Matching powers in a factorization for a decic potential on the line

A particle on the line has H = −d²/dx² + V with V = 9x¹⁰/4 − 3x⁸/2 − 17x⁶/4 − 6x⁴ + 15x²/4 (ħ²/2m = 1). E₀ is its lowest energy. Choose the factorization so as to cancel as much of V as possible. Does it give E₀ exactly?

Bounds are rounded outwards (lower ones down, upper ones up). Percentages come from the rounded numbers as printed.

The ground state has no node, so work among even states. By symmetry all formulas are written for x > 0.

For real W(x), integrating ‖ψ′ + Wψ‖² by parts gives H = A†A + U, with A = d/dx + W and U = V + W′ − W² (W(0) = 0 leaves no boundary term). As A†A ≥ 0, E₀ ≥ inf U, and a number lies under U if the difference can be written with no negative term. Take W = ax⁵ + bx³ + kx, and cancel the coefficients in U of
  x¹⁰: 9/4 − a² = 0, take a = 3/2
  x⁸: −2ab − 3/2 = −3b − 3/2 = 0, so b = −1/2
  x⁶: −2ak − b² − 17/4 = −3k − 9/2 = 0, so k = −3/2

With W = 3x⁵/2 − x³/2 − 3x/2,
  W′ = 15x⁴/2 − 3x²/2 − 3/2 and W² = 9x¹⁰/4 − 3x⁸/2 − 17x⁶/4 + 3x⁴/2 + 9x²/4
  U = −3/2
is constant. A annihilates χ = exp(−∫W), and χ = e^(−x⁶/4 + x⁴/8 + 3x²/4) has finite energy. So E₀ = −3/2 exactly.

For comparison: the state ψ = e^(−ax²/2) has ⟨xⁿ⁺²⟩/⟨xⁿ⟩ = (n + 1)/(2a), and kinetic energy a/2. So ⟨H⟩ = a/2 + 8505/(128a⁵) − 315/(32a⁴) − 255/(32a³) − 9/(2a²) + 15/(8a), which has a minimum near a = 2.26, and a = 2 gives E₀ ≤ 1 + 8505/4096 − 315/512 − 255/256 − 9/8 + 15/16 = 5233/4096 < 1.3. That is too high by 24% of the zero-point energy (11.5).